A one-dimensional mixture of three Bose gases and one Fermi gas with contact repulsion

Spinless particles fill an infinite line, with ħ = 1, total density 1 and pair potentials λc δ(x − x′). We bound the ground-state energy per particle, E, at λ = 0.05, 0.1, 0.5 and 2.

Species | Density | Mass | c with A | c with B | c with C | c with D
A (boson) | 0.1 | 1 | 4 | 2 | 2 | 0
B (boson) | 0.5 | 1 | 2 | 2 | 1 | 0
C (boson) | 0.1 | 2 | 2 | 1 | 5 | 3
D (fermion) | 0.3 | 4 | 0 | 0 | 3 | –

Bounds on E and e(γ) are rounded outwards (lower ones down, upper ones up). Gaps come from the printed numbers.

A Lieb–Liniger gas of density n, inverse mass μ and coupling g has the energy density μn³e(γ)/2, with γ = g/(μn). Here e rises from γ at weak coupling to π²/3, and is enclosed from its integral equation, at the unrounded γ. The lowest state of any symmetry is bosonic, so this is a lower bound for any set of species that share μ and g. Split H into such pieces, where the μ's of those that hold a species add to at most its 1/mass, and the g's of those that hold a pair to at most its λc. The pieces' energies add to a lower bound. Like fermions never meet, so their coupling counts as ∞.

λ | Piece | n | μ | g | γ | e(γ) ≥ | Energy
0.05 | ABC | 0.7 | 0.38 | 0.05 | 0.188 | 0.1556 | 0.01014
0.05 | AB | 0.6 | 0.53 | 0.05 | 0.157 | 0.1323 | 0.00757
0.05 | AC | 0.2 | 0.071 | 0.05 | 3.52 | 1.480 | 0.00042
0.05 | CD | 0.4 | 0.044 | 0.15 | 8.52 | 2.194 | 0.00309
0.05 | A | 0.1 | 0.019 | 0.05 | 26.3 | 2.844 | 0.00003
0.05 | D | 0.3 | 0.206 | ∞ | ∞ | 3.289 | 0.00915
So E ≥ 0.0304.
0.1 | ABC | 0.7 | 0.37 | 0.1 | 0.386 | 0.2938 | 0.01864
0.1 | AB | 0.6 | 0.58 | 0.1 | 0.287 | 0.2272 | 0.01423
0.1 | AC | 0.2 | 0.044 | 0.1 | 11.4 | 2.398 | 0.00042
0.1 | CD | 0.4 | 0.082 | 0.3 | 9.15 | 2.246 | 0.00589
0.1 | A | 0.1 | 0.006 | 0.1 | 167 | 3.212 | 0.00001
0.1 | D | 0.3 | 0.168 | ∞ | ∞ | 3.289 | 0.00746
So E ≥ 0.0466.
0.5 | ABC | 0.7 | 0.37 | 0.5 | 1.93 | 1.025 | 0.06504
0.5 | AB | 0.6 | 0.628 | 0.5 | 1.33 | 0.7895 | 0.05355
0.5 | CD | 0.4 | 0.128 | 1.5 | 29.3 | 2.884 | 0.01181
0.5 | A | 0.1 | 0.002 | 1 | 5000 | 3.287 | 3×10⁻⁶
0.5 | C | 0.1 | 0.002 | 0.5 | 2500 | 3.284 | 3×10⁻⁶
0.5 | D | 0.3 | 0.122 | ∞ | ∞ | 3.289 | 0.00542
So E ≥ 0.1358. Unused coupling: AC 0.5.
2 | ABC | 0.7 | 0.487 | 2 | 5.87 | 1.900 | 0.1587
2 | AB | 0.6 | 0.513 | 2 | 6.50 | 1.983 | 0.1099
2 | CD | 0.4 | 0.0127 | 6 | 1180 | 3.278 | 0.0013
2 | C | 0.1 | 0.0003 | 2 | 66700 | 3.288 | 5×10⁻⁷
2 | D | 0.3 | 0.2373 | ∞ | ∞ | 3.289 | 0.0105
So E ≥ 0.280. Unused coupling: AA 4, AC 2.

From above, a group of species shares one Lieb–Liniger wavefunction, with μ averaged over its particles and g over its pairs. Groups that overlap are independent, and add the mean field λc n n′ for each two of their species. Separate domains divide the line; n is then the density inside one, and its energy is weighted by its share.

λ | Group | Domain (share) | n | μ | g | γ | e(γ) ≤ | Energy
0.05 | AB | 1 (1) | 0.6 | 1 | 37/360 | 0.171 | 0.1432 | 0.01547
0.05 | C | 1 (1) | 0.1 | 0.5 | 0.25 | 5.00 | 1.769 | 0.00044
0.05 | D | 1 (1) | 0.3 | 0.25 | ∞ | ∞ | 3.290 | 0.01110
Mean field adds 0.00800, so E ≤ 0.0351.
0.1 | AB | 1 (1) | 0.6 | 1 | 37/180 | 0.343 | 0.2651 | 0.02863
0.1 | C | 1 (1) | 0.1 | 0.5 | 0.5 | 10.0 | 2.311 | 0.00058
0.1 | D | 1 (1) | 0.3 | 0.25 | ∞ | ∞ | 3.290 | 0.01110
Mean field adds 0.01600, so E ≤ 0.0564.
0.5 | AB | 1 (0.84) | 5/7 | 1 | 37/36 | 1.44 | 0.8373 | 0.12816
0.5 | D | 1 (0.84) | 5/14 | 0.25 | ∞ | ∞ | 3.290 | 0.01574
0.5 | C | 2 (0.16) | 0.625 | 0.5 | 2.5 | 8.00 | 2.147 | 0.02097
So E ≤ 0.1649.
2 | AB | 1 (0.86) | 30/43 | 1 | 37/9 | 5.89 | 1.904 | 0.2780
2 | D | 1 (0.86) | 15/43 | 0.25 | ∞ | ∞ | 3.290 | 0.0150
2 | C | 2 (0.14) | 5/7 | 0.5 | 10 | 28.0 | 2.869 | 0.0366
So E ≤ 0.330.

Method | λ = 0.05 | λ = 0.1 | λ = 0.5 | λ = 2
E ≥, pieces of one species (0.09 s per λ) | 0.0223 | 0.0314 | 0.0788 | 0.147
E ≥, pieces of up to two species (0.07 s) | 0.0282 | 0.0424 | 0.1222 | 0.242
E ≥, pieces of up to three species (0.08 s) | 0.0304 | 0.0466 | 0.1358 | 0.280
E ≥, pieces of up to four species (0.09 s) | 0.0304 | 0.0466 | 0.1358 | 0.280
E ≤, all independent | 0.0354 | 0.0575 | 0.2089 | 0.668
E ≤, one group | 1.1926 | 1.1926 | 1.1926 | 1.193
E ≤, all apart | 0.0978 | 0.1460 | 0.3673 | 0.685
E ≤, best grouping | 0.0351 | 0.0564 | 0.1649 | 0.330
best gap/upper bound | 13% | 17% | 18% | 15%